Li₃Be¹²⁺ as a chain of two pairs: a lower bound from the local energy, built term by term

An electron moves around these fixed nuclei, with positions (x, y, z) in bohr:
  1: charge 4 at (0, 0, −0.652)
  2: charge 3 at (0, 0, −0.152)
  3: charge 3 at (0, 0, 0.598)
  4: charge 3 at (0, 0, 1.098)
E is the ground-state energy. In atomic units, without the constant repulsion between the nuclei, H = −∇²/2 + V, where V is the sum over the nuclei of −(charge)/(distance from the nucleus). Write Δ for ∇².
A variational calculation with many Gaussians gives E ≈ −19.66 (computed). The task is to prove a lower bound without a basis set.

Terms that are alike share a coefficient, and are written as sums:
  Σ is over all the nuclei
  Σ_A is over nucleus 1
  Σ_B is over nucleus 2
  Σ_C is over nucleus 3
  Σ_D is over nucleus 4
  Σ_L is over the pair (3, 4), 0.50 apart
Inside a sum, a is the electron's distance from the first nucleus and b from the second. So |∇a| = 1 and Δa = 2/a, and c = ∇a·∇b is the cosine of the angle between the directions to the two nuclei. Also r² = x² + y² + z².

The local energy of φ = exp(−S) is
  W = Hφ/φ = V + ΔS/2 − |∇S|²/2.
For any state ψ, integration by parts gives ⟨ψ|H − W|ψ⟩ = ∫|∇ψ − ψ∇φ/φ|²/2 ≥ 0, so E ≥ inf W (Barta's inequality). Here S must be finite inside the region. It may have cusps, but no kink across a surface, which would add a delta function to W. W is concave in the coefficients of S, so optimizing them is a convex problem with one constraint for each configuration, and only a few constraints are active. Adding a multiple of f to S changes W at the rate Δf/2 − ∇S·∇f. It can raise the best bound by at most its coefficient times the sum of these rates, weighted by the active constraints' Lagrange multipliers. Limits are for ε → 0⁺. Where W diverges, the constraint is that its leading coefficient is not negative, and the rates are those of that coefficient. The rates use the printed coefficients. Multipliers and optimized values are only computed. The multipliers add up to 1, apart from those where W diverges, and negligible ones are left out. “Proved” means that W ≥ the bound was verified for all configurations by interval arithmetic on boxes, with 1/r as a coordinate far away, and with each pole bounded through its coefficient. Proved bounds are rounded down, and the gaps and their percentages come from the bounds and E as printed.

Start with S = α Σ_A(a) + β Σ_B(a) + γ Σ_C(a) + δ Σ_D(a), a product of orbitals on all the nuclei. W's poles at the nuclei must not be negative, so α ≥ 4, β ≥ 3, γ ≥ 3 and δ ≥ 3. But far away all the ∇a are parallel, so |∇S|² tends to at least 169, and the best bound is only −169/2. S needs each cusp only near its own nucleus.

Each new term comes from a scan of simple ones, with additive constants sized from the variational calculation. Every candidate in turn is added, with all the coefficients roughly optimized, and one is picked by how close its bound comes to the computed E, with a penalty for a long formula. The other candidates shown are sampled afterwards, favouring those that gain, but leaving out any that beat it or nearly tie. Pairs of the candidates shown are tried too, though some may be skipped. A pair is kept only if it looks clearly better than those tried that include the term picked and have no tiny coefficient. The search also tries dropping a term that it added earlier, or changing any additive constant in it. These tries are reported only when they are adopted.

Round 1. About 330 candidates are tried for a term ηf, including these:
  f = ln(Σ_A(exp(−3a)) + Σ_B(exp(−3a)) + 0.7 Σ_C(exp(−3a)) + Σ_D(exp(−3a))).
  f = Σ_L(ab/(0.3 + a + b)), Δf = Σ_L(2a/(b(0.3 + a + b)) + 2b/(a(0.3 + a + b)) + 2c/(0.3 + a + b) − 2a(2 + c)/(0.3 + a + b)² − 2b(2 + c)/(0.3 + a + b)² + 4ab(1 + c)/(0.3 + a + b)³).
  f = Σ_L(ab/(0.1 + a + b)), Δf = Σ_L(2a/(b(0.1 + a + b)) + 2b/(a(0.1 + a + b)) + 2c/(0.1 + a + b) − 2a(2 + c)/(0.1 + a + b)² − 2b(2 + c)/(0.1 + a + b)² + 4ab(1 + c)/(0.1 + a + b)³).
  f = 1/Σ(1/(2 + a)), for which, with m for the sum, ∇m = Σ((−1/(2 + a)²)∇a), Δm = Σ(2/(2 + a)³ − 2/(a(2 + a)²)) and Δf = 2|∇m|²/m³ − Δm/m².
With all the coefficients optimized again:
  f | best η | bound
  ln(Σ_A(exp(−3a)) + Σ_B(exp(−3a)) + 0.7 Σ_C(exp(−3a)) + Σ_D(exp(−3a))) | −1.4 | −20.2
  Σ_L(ab/(0.3 + a + b)) | 6.9 | −57.3
  Σ_L(ab/(0.1 + a + b)) | 11 | −53.2
  1/Σ(1/(2 + a)) | 56 | −21.3
Keep ln(Σ_A(exp(−3a)) + Σ_B(exp(−3a)) + 0.7 Σ_C(exp(−3a)) + Σ_D(exp(−3a))), so that S = α Σ_A(a) + β Σ_B(a) + γ Σ_C(a) + δ Σ_D(a) + η ln(Σ_A(exp(−3a)) + Σ_B(exp(−3a)) + 0.7 Σ_C(exp(−3a)) + Σ_D(exp(−3a))).
With η = −1.38, δ = −0.1, γ = 0.6, β = −0.13 and α = 0.9, E ≥ −20.18 is proved, which leaves a gap of 0.52 to the computed E.

Round 2. About 290 candidates are tried for a term ζf, including these:
  f = Σ_L(ln(0.3 + ab)), Δf = Σ_L(2a/(b(0.3 + ab)) + 2b/(a(0.3 + ab)) + 2c/(0.3 + ab) − a²/(0.3 + ab)² − b²/(0.3 + ab)² − 2abc/(0.3 + ab)²).
  f = √(0.1 + r²), Δf = 3/√(0.1 + r²) − r²/((0.1 + r²)√(0.1 + r²)).
  f = ln(30 Σ_A(exp(−5a)) + Σ_B(exp(−5a)) + Σ_C(exp(−5a)) + Σ_D(exp(−5a))).
  f = Σ_A(1/(0.1 + a²)), Δf = Σ_A(8a²/(0.1 + a²)³ − 6/(0.1 + a²)²).
  f = Σ_A(√(0.3 + a²)), Δf = Σ_A(3/√(0.3 + a²) − a²/((0.3 + a²)√(0.3 + a²))).
With all the coefficients optimized again:
  f | best ζ | bound
  Σ_L(ln(0.3 + ab)) | −0.21 | −20.10
  √(0.1 + r²) | −0.11 | −20.15
  ln(30 Σ_A(exp(−5a)) + Σ_B(exp(−5a)) + Σ_C(exp(−5a)) + Σ_D(exp(−5a))) | −0.039 | −20.10
  Σ_A(1/(0.1 + a²)) | 0.0076 | −20.06
  Σ_A(√(0.3 + a²)) | 0.58 | −19.96
Keep Σ_A(√(0.3 + a²)), so that S = α Σ_A(a) + β Σ_B(a) + γ Σ_C(a) + δ Σ_D(a) + η ln(Σ_A(exp(−3a)) + Σ_B(exp(−3a)) + 0.7 Σ_C(exp(−3a)) + Σ_D(exp(−3a))) + ζ Σ_A(√(0.3 + a²)).
With ζ = 0.6, η = −1.434, δ = 0.3, γ = 0.277, β = −0.253 and α = 0.552, E ≥ −19.97 is proved, which leaves a gap of 0.31.
At the optimum, the active constraints are:
  (1) (0.29, 0, −0.24), 0.30 from nucleus 2: multiplier 0.89
  (2) (0, 0, −0.71), 0.058 from nucleus 1: multiplier 0.05
  (3) (0, 0, 1.6), 0.50 from nucleus 4: multiplier 0.03
  (4) (0, 0, −0.12), 0.032 from nucleus 2: multiplier 0.02
  (5) (0, 0, 0.68), 0.082 from nucleus 3: multiplier 0.01

Round 3. About 290 candidates are tried for a term κf, including these:
  f = ln(Σ_A(exp(−4a)) + Σ_B(exp(−4a)) + Σ_C(exp(−4a)) + 0.7 Σ_D(exp(−4a))).
  f = ln(Σ(a)), for which, with m for the sum, ∇m = Σ((1)∇a), Δm = Σ(2/a) and Δf = Δm/m − |∇m|²/m².
  f = ln(Σ_A(exp(−4a)) + Σ_B(exp(−4a)) + Σ_C(exp(−4a)) + 30 Σ_D(exp(−4a))).
  f = ln(Σ_A(exp(−3a)) + 10 Σ_B(exp(−3a)) + Σ_C(exp(−3a)) + Σ_D(exp(−3a))).
With all the coefficients optimized again:
  f | rates at (1), (2), (3), (4), (5) | weighted sum | best κ | bound
  ln(Σ_A(exp(−4a)) + Σ_B(exp(−4a)) + Σ_C(exp(−4a)) + 0.7 Σ_D(exp(−4a))) | 3.90, −40.3, 15.8, −90.0, −29.9 | −0.17 | no gain (meaning under about 1% of what is left to gain)
  ln(Σ(a)) | −0.42, −0.74, −3.7, 14, 4.0 | −0.20 | −0.18 | −19.937
  ln(Σ_A(exp(−4a)) + Σ_B(exp(−4a)) + Σ_C(exp(−4a)) + 30 Σ_D(exp(−4a))) | 4.6, −39, 15, −73, −18 | 0.95 | 0.11 | −19.861
  ln(Σ_A(exp(−3a)) + 10 Σ_B(exp(−3a)) + Σ_C(exp(−3a)) + Σ_D(exp(−3a))) | 1.1, −3.8, 12, −80, −10 | −0.55 | −0.15 | −19.904
Keep ln(Σ_A(exp(−4a)) + Σ_B(exp(−4a)) + Σ_C(exp(−4a)) + 30 Σ_D(exp(−4a))), so that S = α Σ_A(a) + β Σ_B(a) + γ Σ_C(a) + δ Σ_D(a) + η ln(Σ_A(exp(−3a)) + Σ_B(exp(−3a)) + 0.7 Σ_C(exp(−3a)) + Σ_D(exp(−3a))) + ζ Σ_A(√(0.3 + a²)) + κ ln(Σ_A(exp(−4a)) + Σ_B(exp(−4a)) + Σ_C(exp(−4a)) + 30 Σ_D(exp(−4a))).
With κ = 0.11, ζ = 0.6, η = −1.604, δ = 0.5, γ = 0.12, β = −0.327 and α = 0.536, E ≥ −19.87 is proved, which leaves a gap of 0.21.
At the optimum, the active constraints are:
  (1) (0.23, 0, −0.26), 0.25 from nucleus 2: multiplier 0.606
  (2) (0.2, 0, 0.66), 0.21 from nucleus 3: multiplier 0.27
  (3) (0, 0, 1.68), 0.58 from nucleus 4: multiplier 0.07
  (4) (0, 0, −0.74), 0.088 from nucleus 1: multiplier 0.05
  (5) (0, 0, −1.16), 0.51 from nucleus 1: multiplier 0.004
  (6) (ε, 0, −0.152), on nucleus 2: εW → β − 2.27η − 2.88κ − 3 (to three digits), multiplier 0.1

Round 4. About 260 candidates are tried for a term νf, including these:
  f = Σ_A(1/(0.1 + a²)).
  f = Σ_A(1/(0.03 + a²)), Δf = Σ_A(8a²/(0.03 + a²)³ − 6/(0.03 + a²)²).
  f = Σ_L((a − b)³), Δf = Σ_L(−6a²/b + 30a + 6b²/a − 30b − 12ac + 12bc).
  f = z/(0.3 + r²), Δf = 8r²z/(0.3 + r²)³ − 10z/(0.3 + r²)².
With all the coefficients optimized again:
  f | rates at (1), (2), (3), (4), (5), (6) | weighted sum | best ν | bound
  Σ_A(1/(0.1 + a²)) | 15, 1.1, 0.91, −150, 44, 0 | 2.1 | no gain
  Σ_A(1/(0.03 + a²)) | 40, 1.2, 0.94, −880, 76, 0 | −19 | −0.00012 | −19.858
  Σ_L((a − b)³) | 0.043, −1.4, −0.60, 0.15, 0.094, 0 | −0.39 | −0.31 | −19.828
  z/(0.3 + r²) | 3.0, −1.2, 1.3, 0.66, −1.4, 0 | 1.6 | 0.030 | −19.834
Keep Σ_L((a − b)³), so that S = α Σ_A(a) + β Σ_B(a) + γ Σ_C(a) + δ Σ_D(a) + η ln(Σ_A(exp(−3a)) + Σ_B(exp(−3a)) + 0.7 Σ_C(exp(−3a)) + Σ_D(exp(−3a))) + ζ Σ_A(√(0.3 + a²)) + κ ln(Σ_A(exp(−4a)) + Σ_B(exp(−4a)) + Σ_C(exp(−4a)) + 30 Σ_D(exp(−4a))) + ν Σ_L((a − b)³).
With ν = −0.3, κ = 0.15, ζ = 0.6, η = −1.66, δ = 0.47, γ = 0.13, β = −0.33 and α = 0.54, E ≥ −19.831 is proved, which leaves a gap of 0.17.
At the optimum, the active constraints are:
  (1) (0.205, 0, −0.203), 0.21 from nucleus 2: multiplier 0.64
  (2) (0.51, 0, 0.07), 0.56 from nucleus 2: multiplier 0.2
  (3) (0, 0, −0.74), 0.088 from nucleus 1: multiplier 0.08
  (4) (0, 0, 0.13), 0.28 from nucleus 2: multiplier 0.04
  (5) (0, 0, −1.15), 0.50 from nucleus 1: multiplier 0.04

Round 5. About 250 candidates are tried for a term τf, including these:
  f = ln(10 Σ_A(exp(−3a)) + Σ_B(exp(−3a)) + Σ_C(exp(−3a)) + Σ_D(exp(−3a))).
  f = Σ_L(1/(0.3 + ab)), Δf = Σ_L(−2a/(b(0.3 + ab)²) − 2b/(a(0.3 + ab)²) − 2c/(0.3 + ab)² + 2a²/(0.3 + ab)³ + 2b²/(0.3 + ab)³ + 4abc/(0.3 + ab)³).
  f = ln(5 Σ_A(exp(−3a)) + Σ_B(exp(−3a)) + Σ_C(exp(−3a)) + Σ_D(exp(−3a))).
  f = ln(Σ_A(exp(−3a)) + 30 Σ_B(exp(−3a)) + Σ_C(exp(−3a)) + Σ_D(exp(−3a))).
With all the coefficients optimized again:
  f | rates at (1), (2), (3), (4), (5) | weighted sum | best τ | bound
  ln(10 Σ_A(exp(−3a)) + Σ_B(exp(−3a)) + Σ_C(exp(−3a)) + Σ_D(exp(−3a))) | 0.33, 7.2, −18, 1.1, 11 | 0.70 | 0.050 | −19.803
  Σ_L(1/(0.3 + ab)) | 0.34, 2.1, 2.3, −7.2, 1.3 | 0.59 | 0.073 | −19.792
  ln(5 Σ_A(exp(−3a)) + Σ_B(exp(−3a)) + Σ_C(exp(−3a)) + Σ_D(exp(−3a))) | 0.39, 7.3, −17, 0.078, 11 | 0.79 | 0.043 | −19.803
  ln(Σ_A(exp(−3a)) + 30 Σ_B(exp(−3a)) + Σ_C(exp(−3a)) + Σ_D(exp(−3a))) | −4.2, 7.0, 7.0, −3.5, 13 | −0.35 | −0.16 | −19.799
Keep Σ_L(1/(0.3 + ab)), so that S = α Σ_A(a) + β Σ_B(a) + γ Σ_C(a) + δ Σ_D(a) + η ln(Σ_A(exp(−3a)) + Σ_B(exp(−3a)) + 0.7 Σ_C(exp(−3a)) + Σ_D(exp(−3a))) + ζ Σ_A(√(0.3 + a²)) + κ ln(Σ_A(exp(−4a)) + Σ_B(exp(−4a)) + Σ_C(exp(−4a)) + 30 Σ_D(exp(−4a))) + ν Σ_L((a − b)³) + τ Σ_L(1/(0.3 + ab)).
With τ = 0.07, ν = −0.24, κ = 0.13, ζ = 0.58, η = −1.635, δ = 0.23, γ = 0.41, β = −0.339 and α = 0.53, E ≥ −19.798 is proved, which leaves a gap of 0.14.

In all, S = 0.53 Σ_A(a) − 0.339 Σ_B(a) + 0.41 Σ_C(a) + 0.23 Σ_D(a) − 1.635 ln(Σ_A(exp(−3a)) + Σ_B(exp(−3a)) + 0.7 Σ_C(exp(−3a)) + Σ_D(exp(−3a))) + 0.58 Σ_A(√(0.3 + a²)) + 0.13 ln(Σ_A(exp(−4a)) + Σ_B(exp(−4a)) + Σ_C(exp(−4a)) + 30 Σ_D(exp(−4a))) − 0.24 Σ_L((a − b)³) + 0.07 Σ_L(1/(0.3 + ab))
gives E ≥ −19.798. The gap is 0.70% of the binding energy, −E.